XY octahedron of six spins with a staggered mode

With Pauli matrices X, Y, Z, and no cut-off on the quanta, whose energy is the unit,
H = h + a†a + gV(a + a†), g = 0.2,
h = 0.25(X₁X₂ + Y₁Y₂ + X₁X₃ + Y₁Y₃ + X₁X₄ + Y₁Y₄ + X₁X₅ + Y₁Y₅ + X₂X₃ + Y₂Y₃ + X₂X₄ + Y₂Y₄ + X₂X₆ + Y₂Y₆ + X₃X₅ + Y₃Y₅ + X₃X₆ + Y₃Y₆ + X₄X₅ + Y₄Y₅ + X₄X₆ + Y₄Y₆ + X₅X₆ + Y₅Y₆),
V = Z₁ − Z₂ − Z₃ − Z₄ − Z₅ + Z₆.
Enclose the lowest energy E.

Bounds, which may include a small safety margin, are rounded outwards (lower ones down, upper ones up). Gaps come from the printed numbers.

h has the lowest level −2.000. With |A|² = A†A, dropping |a + gV|² leaves h − 0.04V² ≥ −2.455, where
V² = 6 − 2(Z₁Z₂ + Z₁Z₃ + Z₁Z₄ + Z₁Z₅ − Z₁Z₆ − Z₂Z₃ − Z₂Z₄ − Z₂Z₅ + Z₂Z₆ − Z₃Z₄ − Z₃Z₅ + Z₃Z₆ − Z₄Z₅ + Z₄Z₆ + Z₅Z₆).
The bound ignores the commutators
C = [h, V] = i(X₁Y₂ − Y₁X₂ + X₁Y₃ − Y₁X₃ + X₁Y₄ − Y₁X₄ + X₁Y₅ − Y₁X₅ − X₂Y₆ + Y₂X₆ − X₃Y₆ + Y₃X₆ − X₄Y₆ + Y₄X₆ − X₅Y₆ + Y₅X₆),
D = [V, C] = −4(X₁X₂ + Y₁Y₂ + X₁X₃ + Y₁Y₃ + X₁X₄ + Y₁Y₄ + X₁X₅ + Y₁Y₅ + X₂X₆ + Y₂Y₆ + X₃X₆ + Y₃Y₆ + X₄X₆ + Y₄Y₆ + X₅X₆ + Y₅Y₆),
C†C = 16 − 2(Z₁Z₂ + Z₁Z₃ + Z₁Z₄ + Z₁Z₅ + Z₂Z₆ + Z₃Z₆ + Z₄Z₆ + Z₅Z₆) + 8(X₁X₆ + Y₁Y₆) + 4(X₂X₃ + Y₂Y₃ + X₂X₄ + Y₂Y₄ + X₂X₅ + Y₂Y₅ + X₃X₄ + Y₃Y₄ + X₃X₅ + Y₃Y₅ + X₄X₅ + Y₄Y₅) − 2(X₁X₂Y₃Y₆ + X₁Y₂X₃Y₆ + Y₁X₂Y₃X₆ + Y₁Y₂X₃X₆ + X₁X₂Y₄Y₆ + X₁Y₂X₄Y₆ + Y₁X₂Y₄X₆ + Y₁Y₂X₄X₆ + X₁X₂Y₅Y₆ + X₁Y₂X₅Y₆ + Y₁X₂Y₅X₆ + Y₁Y₂X₅X₆ + X₁X₃Y₄Y₆ + X₁Y₃X₄Y₆ + Y₁X₃Y₄X₆ + Y₁Y₃X₄X₆ + X₁X₃Y₅Y₆ + X₁Y₃X₅Y₆ + Y₁X₃Y₅X₆ + Y₁Y₃X₅X₆ + X₁X₄Y₅Y₆ + X₁Y₄X₅Y₆ + Y₁X₄Y₅X₆ + Y₁Y₄X₅X₆) + 4(X₁Y₂Y₃X₆ + Y₁X₂X₃Y₆ + X₁Y₂Y₄X₆ + Y₁X₂X₄Y₆ + X₁Y₂Y₅X₆ + Y₁X₂X₅Y₆ + X₁Y₃Y₄X₆ + Y₁X₃X₄Y₆ + X₁Y₃Y₅X₆ + Y₁X₃X₅Y₆ + X₁Y₄Y₅X₆ + Y₁X₄X₅Y₆).

Eigenstates have ⟨[H, Va]⟩ = ⟨(C − V)a − gV²⟩ = 0. Adding cg times this and its adjoint turns the square into |a + g(1 − c)V − gcC|², and leaves h − g²[(1 + c²)V² − c(1 − c)D + c²C†C]. Its lowest level, a lower bound on E for any c, is at least −2.374 at c = 0.15, −2.363 at 0.2, −2.360 at 0.25, −2.364 at 0.3 and −2.459 at 0.4 (near the best of eleven values tried, 20 ms in all). For c = 0.25 the operator is
h − 0.0425V² + 0.0075D − 0.0025C†C.

The adiabatic bound works with the coordinate q = (a + a†)/2 instead. The zero-point energy of an oscillator of frequency κ gives a†a ≥ (1 − κ²)q² − (1 − κ)/2, and what is left can be minimized at each q. The lowest level of h + 0.4qV is concave in q, so it lies above its chords, and its slope is at most 2.4 in size. At q = 0, ±0.2, …, ±1.4 it is at least −2.001, −2.065, −2.23, −2.452, −2.738, −3.128, −3.535, −3.955. With κ = 0.2 the worst piece is −1.093 − 2.035q + 0.96q² − 0.4, at q ≈ 1.060, so E ≥ −2.572. A finer and wider grid gives −2.570 at κ = 0.2, and a coherent state at q = 1 gives E ≤ −2.127.

Ritz gives −2.199 with 1 quantum, −2.247 with 2 and −2.26111 with 4. From below, E ≥ x if every 64×64 pivot Fₙ = h + n − x − (n + 1)g²VFₙ₊₁⁻¹V is positive, where a completed square shows Fₙ ≥ n/2 for large n. With that and Ritz at 18 quanta, E is in [−2.2614218, −2.2614217] (0.1 s). Relative to the shift from h's level (≈ 0.261) the gaps are 74% (square), 38% (commutator) and 118% (adiabatic).

uncertified means | h | V² | D | C†C
lowest level at c = 0 | −1.97 | 12.01 | 19.57 | 7.97
at c = 0.25 | −1.96 | 12.33 | 19.03 | 7.35
Ritz state, with ⟨a†a⟩ ≈ 0.22 | −1.85 | 12.22 | 17.31 | 11.92

As g varies, with the lower bounds on the left:
g | square | commutator (c) | adiabatic (κ) | E | coherent state
0.05 | −2.027 | −2.021 (0.25) | −2.028 (0.95) | [−2.014, −2.013] | −1.999
0.1 | −2.109 | −2.083 (0.25) | −2.109 (0.8) | [−2.056, −2.055] | −1.999
0.15 | −2.250 | −2.193 (0.25) | −2.252 (0.6) | [−2.134, −2.133] | −1.999
0.2 | −2.455 | −2.360 (0.25) | −2.570 (0.2) | [−2.262, −2.261] | −2.127
0.3 | −3.772 | −3.698 (0.1) | −4.098 (0.1) | [−3.637, −3.636] | −3.617
0.4 | −6.093 | −6.043 (0.05) | −6.480 (0.05) | [−5.999, −5.998] | −5.989